The order of the low levels of Li₂H₂⁶⁺ (R × 5R/4 rectangle, R = 1.25 bohr)

Two electrons move in the continuum around fixed nuclei: Li(1), H(1), H(2) and Li(2) go round a rectangle, whose side Li(1)–H(1) is R and whose side H(1)–H(2) is 5R/4, where R = 1.25. In atomic units Ĥ = h₁ + h₂ + 1/r₁₂, with h = −∇²/2 − 3/r_Li(1) − 1/r_H(1) − 1/r_H(2) − 3/r_Li(2). Energies omit the nuclear repulsion, 2·3/1.25 + 1/1.5625 + 9/1.5625 + 2·3/2.001 ≈ 14.199. The point group is C2v, with Li(1) at (0, −0.78, −0.31), H(1) at (0, −0.78, 0.94), H(2) at (0, 0.78, 0.94) and Li(2) at (0, 0.78, −0.31). Levels are numbered 1¹A₁, 2¹A₁, … in each sector. How much of their order can be proved?

Bounds are rounded outwards (lower ones down, upper ones up). Gaps come from the printed numbers.

The states of h below −1.61 are counted by the eigenvalues above 1 of its Birman–Schwinger kernel. Expanding that in 2024 Sturmians, with a bound on the rest, shows that eigenvalue number 28 is at most 0.973, so there are only 27: 11×a₁ + 7×b₂ + 6×b₁ + 3×a₂. Gaussian orbitals |i⟩ approximate those, and 2×b₁ + 4×a₁ + 4×b₂ + a₂ more allow for correlation. Bounds on their residuals prove h ≥ Σ eᵢ|i⟩⟨i| − 1.61(1 − P), where P projects on all 38. These are the main ones used below, with their radius about the centre of charge, their mean inverse distance from each kind of centre (which shows where they sit) and their e:

orbital | √⟨r²⟩ | ⟨1/r_Li(1)⟩ | ⟨1/r_H(1)⟩ | e
1a₁ | 0.925 | 1.76 | 0.68 | −8.035
1b₂ | 1.00 | 1.91 | 0.67 | −7.474
2a₁ | 1.24 | 0.83 | 1.08 | −4.822
1b₁ | 1.33 | 0.82 | 0.62 | −4.158
3a₁ | 1.3 | 1.03 | 0.62 | −3.903
2b₂ | 1.5 | 0.76 | 1.07 | −3.855
4a₁ | 1.8 | 0.73 | 0.53 | −3.494

Without repulsion a configuration has its bare energy, the sum of its e. A state with an electron outside P is only known to lie above −8.035 − 1.61 = −9.645, a ceiling on every bound from these orbitals. Bazley's projection restores part of the repulsion: by Cauchy–Schwarz, 1/r₁₂ is at least the operator that is (Q r₁₂ Q)⁻¹ on a set Q of configurations and 0 elsewhere, so that replacement lowers every level. Here Q holds all 1444 products, and the true Ĥ in the same space gives upper bounds (19 s). Each gap is relative to the level's distance below the one-electron ion at −8.028.

level | leading configuration (uncertified) | its bare energy | lower | upper | gap
1¹A₁ | (1a₁)² 85% | −8.035 − 8.035 = −16.070 | −15.096 | −15.056 | 0.57%
1³B₂ | 1a₁ 1b₂ over 99% | −8.035 − 7.474 = −15.509 | −14.846 | −14.823 | 0.34%
1¹B₂ | 1a₁ 1b₂ 97% | −8.035 − 7.474 = −15.509 | −13.918 | −13.755 | 2.8%
2¹A₁ | (1b₂)² 83% | −7.474 − 7.474 = −14.948 | −13.649 | −13.504 | 2.6%
1³A₁ | 1a₁ 2a₁ 98% | −8.035 − 4.822 = −12.857 | −12.176 | −12.152 | 0.58%
3¹A₁ | 1a₁ 2a₁ 94% | −8.035 − 4.822 = −12.857 | −12.077 | −12.024 | 1.3%
2³B₂ | 1b₂ 2a₁ 91% | −7.474 − 4.822 = −12.296 | −11.635 | −11.611 | 0.67%
2¹B₂ | 1b₂ 2a₁ 78% | −7.474 − 4.822 = −12.296 | −11.622 | −11.593 | 0.81%
1³B₁ | 1a₁ 1b₁ 98% | −8.035 − 4.158 = −12.193 | −11.490 | −11.469 | 0.61%
1¹B₁ | 1a₁ 1b₁ 96% | −8.035 − 4.158 = −12.193 | −11.408 | −11.369 | 1.2%
3³B₂ | 1a₁ 2b₂ 90% | −8.035 − 3.855 = −11.890 | −11.226 | −11.200 | 0.82%
2³A₁ | 1a₁ 3a₁ 96% | −8.035 − 3.903 = −11.938 | −11.174 | −11.144 | 0.96%
3¹B₂ | 1a₁ 2b₂ 76% | −8.035 − 3.855 = −11.890 | −11.121 | −11.052 | 2.3%
4¹A₁ | 1a₁ 3a₁ 91% | −8.035 − 3.903 = −11.938 | −11.030 | −10.948 | 2.8%
1¹A₂ | 1b₂ 1b₁ 82% | −7.474 − 4.158 = −11.632 | −10.951 | −10.928 | 0.79%
1³A₂ | 1b₂ 1b₁ 91% | −7.474 − 4.158 = −11.632 | −10.946 | −10.923 | 0.79%
3³A₁ | 1a₁ 4a₁ 96% | −8.035 − 3.494 = −11.529 | −10.934 | −10.914 | 0.69%
5¹A₁ | 1a₁ 4a₁ 92% | −8.035 − 3.494 = −11.529 | −10.878 | −10.842 | 1.3%
4³A₁ | 1b₂ 2b₂ 95% | −7.474 − 3.855 = −11.329 | −10.696 | −10.670 | 0.98%

The same calculation puts every other level at −10.631 or above, so exactly 10·1 + 9·3 = 37 states lie lower, counting each level's spin and spatial degeneracy. The proved order is 1¹A₁ < 1³B₂ < 1¹B₂ < 2¹A₁ < 1³A₁ < 3¹A₁ < {2³B₂, 2¹B₂} < 1³B₁ < 1¹B₁ < 3³B₂ < 2³A₁ < 3¹B₂ < {4¹A₁, 1¹A₂, 1³A₂, 3³A₁} < 5¹A₁ < 4³A₁, with chains of overlapping enclosures in braces. Within braces, 4¹A₁ lies below 1³A₂ and 3³A₁. Repulsion puts 3¹B₂ below 4¹A₁, although 1a₁ 2b₂ starts 0.048 above 1a₁ 3a₁.

Separate Temple–Lehmann bounds with correlated Gaussians narrow 1¹A₁ to [−15.0587529, −15.0587071], 1³B₂ to [−14.82457454, −14.82456593], 1¹B₂ to [−13.7669544, −13.7669140] and 2¹A₁ to [−13.51457, −13.51440].

Where one configuration makes up at least half of both a triplet and a singlet of the same symmetry, the best of these enclosures test Hund's rule. The means are those of the pure configuration in each spin:

configuration | levels | ⟨r₁₂⟩ | ⟨1/r₁₂⟩ | singlet − triplet | lower level
1a₁ 1b₂ | 1³B₂, 1¹B₂ | 1.61, 0.726 | 0.676, 1.88 | [1.05761153, 1.05766054] | triplet
1a₁ 2a₁ | 1³A₁, 3¹A₁ | 1.59, 1.46 | 0.723, 0.884 | [0.075, 0.152] | triplet
1b₂ 2a₁ | 2³B₂, 2¹B₂ | 1.59, 1.55 | 0.722, 0.835 | [−0.011, 0.042] | undecided
1a₁ 1b₁ | 1³B₁, 1¹B₁ | 1.56, 1.42 | 0.748, 0.892 | [0.061, 0.121] | triplet
1a₁ 2b₂ | 3³B₂, 3¹B₂ | 1.75, 1.72 | 0.672, 0.763 | [0.079, 0.174] | triplet
1a₁ 3a₁ | 2³A₁, 4¹A₁ | 1.44, 1.37 | 0.826, 1.06 | [0.114, 0.226] | triplet
1b₂ 1b₁ | 1³A₂, 1¹A₂ | 1.54, 1.52 | 0.757, 0.829 | [−0.028, 0.018] | undecided
1a₁ 4a₁ | 3³A₁, 5¹A₁ | 1.84, 1.80 | 0.638, 0.747 | [0.036, 0.092] | triplet